Finite-size gap criteria for a 6-state chain with a matrix-product ground state

On an infinite chain with the states |0⟩, |1⟩, |2⟩, |3⟩, |4⟩, |5⟩, Ω has amplitudes ⋯A(s₁)A(s₂)⋯, where
A(0) = [[0,1,0], [0,0,−1], [0,0,0]]
A(1) = [[1,0,0], [0,1,0], [0,0,−1]]
A(2) = [[0,0,0], [1,0,0], [0,1,0]]
A(3) = [[1,0,0], [0,−1,0], [0,0,1]]
A(4) = [[0,0,1], [0,0,0], [0,0,0]]
A(5) = [[0,0,0], [0,0,0], [1,0,0]]
In H = Σhᵢ, each h projects 2 adjacent sites on the kernel of their density matrix in Ω. Bound the bulk gap Δ.

All bounds are rounded outwards (lower ones down, upper ones up). The percentage width comes from the printed bounds, as does the percentage after “at least”, which is rounded down.

The entries of A(s₁)A(s₂) give the 2-site states that occur in Ω:
(1,1): |02⟩ + |11⟩ + |13⟩ + |31⟩ + |33⟩ + |45⟩
(1,2): |01⟩ − |03⟩ + |10⟩ + |30⟩ + |42⟩
(1,3): −|00⟩ + |14⟩ + |34⟩ − |41⟩ + |43⟩
(2,1): −|05⟩ + |12⟩ + |21⟩ + |23⟩ − |32⟩
(2,2): −|02⟩ + |11⟩ − |13⟩ + |20⟩ − |31⟩ + |33⟩
(2,3): |01⟩ − |03⟩ − |10⟩ + |24⟩ + |30⟩
(3,1): −|15⟩ + |22⟩ + |35⟩ + |51⟩ + |53⟩
(3,2): −|12⟩ + |21⟩ − |23⟩ + |32⟩ + |50⟩
(3,3): |11⟩ − |13⟩ − |20⟩ − |31⟩ + |33⟩ + |54⟩
They span 9 of 36 dimensions. Products of length 2 span all 3×3 matrices and 3 sites have exactly 9 zero-energy states. So on any longer stretch those differ only by their end indices, and Ω is the infinite chain's only one. The range of h is the orthogonal complement, spanned by these orthogonal vectors (squared norms in brackets):
φ₁ = |04⟩ (1); φ₂ = |25⟩ (1); φ₃ = |40⟩ (1); φ₄ = |44⟩ (1); φ₅ = |52⟩ (1); φ₆ = |55⟩ (1)
φ₇ = |00⟩ + |14⟩ (2); φ₈ = |34⟩ + |41⟩ (2); φ₉ = |00⟩ − |14⟩ + |34⟩ − |41⟩ (4); φ₁₀ = |00⟩ − |14⟩ − |34⟩ + |41⟩ + 4|43⟩ (20)
φ₁₁ = |01⟩ + |03⟩ (2); φ₁₂ = |10⟩ + |24⟩ − |42⟩ (3); φ₁₃ = |24⟩ − |30⟩ + |42⟩ (3); φ₁₄ = 3|01⟩ − 3|03⟩ − 2|24⟩ − 4|30⟩ − 2|42⟩ (42)
φ₁₅ = |11⟩ − |33⟩ (2); φ₁₆ = |13⟩ − |31⟩ (2); φ₁₇ = |02⟩ + |20⟩ − |45⟩ + |54⟩ (4); φ₁₈ = 2|02⟩ − |13⟩ − |31⟩ − 2|54⟩ (10); φ₁₉ = 3|02⟩ − 5|11⟩ − 4|13⟩ + 5|20⟩ − 4|31⟩ − 5|33⟩ + 15|45⟩ + 7|54⟩ (390)
φ₂₀ = |12⟩ − |23⟩ (2); φ₂₁ = |05⟩ + |21⟩ − |50⟩ (3); φ₂₂ = |05⟩ − |32⟩ + |50⟩ (3); φ₂₃ = 2|05⟩ + 3|12⟩ + 3|23⟩ + 4|32⟩ + 2|50⟩ (42)
φ₂₄ = |15⟩ + |22⟩ (2); φ₂₅ = |35⟩ − |51⟩ (2); φ₂₆ = |15⟩ − |22⟩ + |35⟩ + |51⟩ (4); φ₂₇ = |15⟩ − |22⟩ − |35⟩ − |51⟩ + 4|53⟩ (20)

H² is H plus anticommutators, and only those of overlapping terms can be negative. Projectors obey {h₁,h₂} ≥ −c(h₁ + h₂), where c² is the largest eigenvalue x < 1 of h₁h₂. Its distinct blocks with such an x above 0:
On the 16 states connected to |000⟩ h₁ and h₂ have ranks 13 and 13; (x − 1)¹⁰(11025x² − 3166x + 25) = 0; x = 0.279
On the 27 states connected to |001⟩ h₁ and h₂ have ranks 20 and 20; x = 0.337
On the 33 states connected to |002⟩ h₁ and h₂ have ranks 23 and 23; x = 0.440
On the 38 states connected to |005⟩ h₁ and h₂ have ranks 26 and 26; x = 0.599
So c ≤ 0.774: H² ≥ (1 − 2c)H has coefficient −0.548 and fails.

Finite-size criteria. Let εₘ be the least nonzero level of m consecutive terms. Here ε₃ ≥ 0.1779, so for weights wⱼ the translates of (Σwⱼhⱼ)² sum to at least ε₃(Σwⱼ)²H/3, by Cauchy–Schwarz. That sum counts the products of terms n apart with weight qₙ = Σwⱼwⱼ₊ₙ. Compared with q₁H², it lacks only products of commuting terms, which are ≥ 0, and h² = h bounds its excess.
Knabe's flat weights: w = (1, 1, 1), q = (3, 2, 1), so 2H² + H ≥ (3²/3)·0.1779H, which is empty unless ε₃ > 1/3.
Gosset and Mozgunov's j(m + 1 − j): w = (3, 4, 3), q = (34, 24, 9), so 24H² + 10H ≥ (10²/3)·0.1779H, which is empty unless ε₃ > 3/10.

The transfer map E(X) = ΣA(s)XA(s)ᵀ is [[2,1,1], [1,2,1], [1,1,2]] on X₁₁,X₂₂,X₃₃, [[0,−1], [1,−2]] on X₁₂,X₂₃ (likewise transposed) and 0 on X₁₃ (likewise transposed). From (x + 1)⁴x²(x − 1)²(x − 4) = 0 its top eigenvalue is λ = 4, with left eigenvector L = diag(1, 1, 1) and right R = diag(1, 1, 1). The next in modulus is 1, so the correlation length is 0.721.

Upper bound. Superpose, with phases zˣ = e^(ikx), the states in which site x has B in place of A, where B(0) = 0, B(1) = 4e₂₃, B(2) = −3e₂₂, B(3) = −4e₂₃, B(4) = 0, B(5) = −3e₂₁ in matrix units eᵢⱼ. A term of H feels only the copies with B under it, and each φ with N ≠ 0 contributes:
φ | N = ⟨φ|BA + zAB⟩ | tr(N†LNR)/‖φ‖²
φ₂ | −3ze₃₁ | 9
φ₁₄ | 24ze₁₃ | 96/7
φ₁₇ | −3ze₁₂ | 9/4
φ₁₈ | −6ze₁₂ + (−2+8z)e₂₃ | 52/5 − (16/5) cos k
φ₁₉ | −9ze₁₂ + (2−8z)e₂₃ | 149/390 − (16/195) cos k
φ₂₀ | (1−3z)e₂₂ + 4ze₃₃ | 13 − 3 cos k
φ₂₁ | −3ze₁₁ + 4ze₃₃ | 25/3
φ₂₂ | −3ze₁₁ + (1−3z)e₂₂ | 19/3 − 2 cos k
φ₂₃ | −6ze₁₁ + (−1+3z)e₂₂ − 12ze₃₃ | 95/21 − (1/7) cos k
φ₂₄ | (1−3z)e₂₁ − 3ze₃₂ | 19/2 − 3 cos k
φ₂₅ | (−1+3z)e₂₁ | 5 − 3 cos k
φ₂₆ | 3ze₃₂ | 9/4
φ₂₇ | (2−6z)e₂₁ + 3ze₃₂ | 49/20 − (6/5) cos k
The sum 87.14 − 15.62 cos k, over λ²tr(LR) = 48, is the energy per site: 2.141 at k = π. Copies 0,1,2,3 sites apart overlap by 25/6, −7/3, 91/96, −21/64, and the Fourier sum of all overlaps is the squared norm per site, 631/54. So Δ ≤ 0.184. The single mode Σₓe^(ikx)(Oₓ − ⟨O⟩)Ω with O = |0⟩⟨4| and k = 2π/3 gives 0.851. Optimizing B on 1, 2 sites (45, 270 parameters, 0.3 s) gives Δ ≤ 0.183, 0.174 at k = π.

The lower bounds from each length follow, but no length makes a finite-size criterion positive. A semidefinite program also finds a γ for which H² − γH splits into positive m-term pieces and positive distant products, so Δ ≥ γ.
m | largest matrix | εₘ ≥ | unknowns in the program | γ | seconds
2 | 38 | 0.2261 | 61 | fails (≈ −0.20) | 0.1
3 | 196 | 0.1779 | 2678 | 0.134 | 9

So 0.134 ≤ Δ ≤ 0.174, a width of 23% of the upper bound. The level ε₃ exceeds Δ by at least 2.2%.